12 repelling beads joined by 21 springs

Classical beads a to l move in three dimensions. Each of the springs ab, ae, ag, al, bc, bi, bl, cd, ci, cj, de, df, dj, ef, eg, gh, gk, hi, hj, hk, ij has the energy r²/2, and each of the 66 pairs of beads adds 1/r, r being their distance. Springs can cross. Enclose the lowest energy E₀.

Bounds are rounded outwards (lower ones down, upper ones up), the best c down, and energies in other dimensions up. Gaps come from the printed bounds.

For any w > 0, 1/r ≥ m(w) − wr²/2 with m = (3/2)w^(1/3), and equality at w = 1/r³. Giving each pair a weight w leaves Σ m(w) plus a quadratic form in the positions, with the matrix Ω = L − L(w), where L is the springs' graph Laplacian and L(w) that of the weights. So Ω ⪰ 0 proves E₀ ≥ Σ m(w).

Equal weights. The degrees are 4, 4, 4, 4, 4, 2, 4, 4, 4, 4, 2, 2, and det(λ − L) = λ(λ − 3)(λ − 6)²(λ² − 7λ + 8)(λ³ − 10λ² + 29λ − 21)². Its lowest nonzero root, 1.08777, must cover the eigenvalue 12w of L(w), so w = 0.09064 (rounded down) and E₀ ≥ 44.47.

Paths. There are 21, 30, 15 pairs at graph distances D = 1, 2, 3. Try w = c/D³. By Cauchy–Schwarz a pair's r² is at most D times the sum of r² along a shortest path, so it loads each spring there by c/D², shared equally among such paths. The loads, divided by c, are
ae ag eg: 1 + 4/4 + (5/2)/9 = 2.2778
ab de gh: 1 + 4/4 + 2/9 = 2.2222
bc bi cd dj hi hj: 1 + (7/2)/4 + 2/9 = 2.0972
al ef gk: 1 + 2/4 + 3/9 = 1.8333
bl df hk: 1 + 2/4 + 2/9 = 1.7222
ci cj ij: 1 + 1/4 + (3/2)/9 = 1.4167
Loads up to 1 keep Ω ⪰ 0, so c ≈ 0.4390. The unrounded c gives m ≈ 1.1400, 0.5700, 0.3800 and E₀ ≥ 46.74. Testing Ω directly allows c = 0.5538, for 50.50.

Free weights. E is convex in the Gram matrix of the beads, so its minimum in 11 dimensions is easy to find, and its unrounded distances give the best w, here rounded down.
pairs | D | r | w | m
ab de gh | 1 | 1.313 | 0.441 | 1.1417
ae ag eg | 1 | 1.400 | 0.364 | 1.0710
al ef gk | 1 | 1.245 | 0.518 | 1.2047
bc bi cd dj hi hj | 1 | 1.348 | 0.408 | 1.1125
bl df hk | 1 | 1.224 | 0.545 | 1.2252
ci cj ij | 1 | 1.085 | 0.782 | 1.3820
ac ai ce ej gi gj | 2 | 2.131 | 0.103 | 0.7031
ad ah be bg dg eh | 2 | 2.194 | 0.0946 | 0.6835
af ak ek el fg gl | 2 | 2.542 | 0.0608 | 0.5898
bd bh dh | 2 | 2.208 | 0.0929 | 0.6794
bj ch di | 2 | 2.052 | 0.115 | 0.7294
cf cl fj ik il jk | 2 | 2.501 | 0.0639 | 0.5997
aj cg ei | 3 | 2.462 | 0.067 | 0.6092
bf bk dk dl fh hl | 3 | 3.040 | 0.0355 | 0.4930
ck fi jl | 3 | 3.172 | 0.0313 | 0.4727
fk fl kl | 3 | 3.508 | 0.0231 | 0.4272
Ω has the diagonal 1.729, 1.637, 1.073, 1.637, 1.729, 0.539, 1.729, 1.637, 1.073, 1.073, 0.539, 0.539, and exact elimination finds only the positive pivots 1.73, 1.46, 0.852, 1.27, 1.31, 0.110, 0.408, 1.30, 0.03, 0.003, 0.001. So E₀ ≥ 51.917. Weights of 14 digits (0.01 s) give 51.941639, and with the best of 150 descents in 3D,
51.941639 ≤ E₀ ≤ 51.941640.

Relative to the upper bound, the gap is 14% with equal weights, 10% with paths, 2.8% with the best c and under 0.0001% with free weights. The relaxed optimum spans 3 dimensions (numerically), with Σx² = 10.2, 10.2, 7.60 along its principal axes. The best energies found in 1D (73.4338) and in 2D (54.8649) obey the same bound.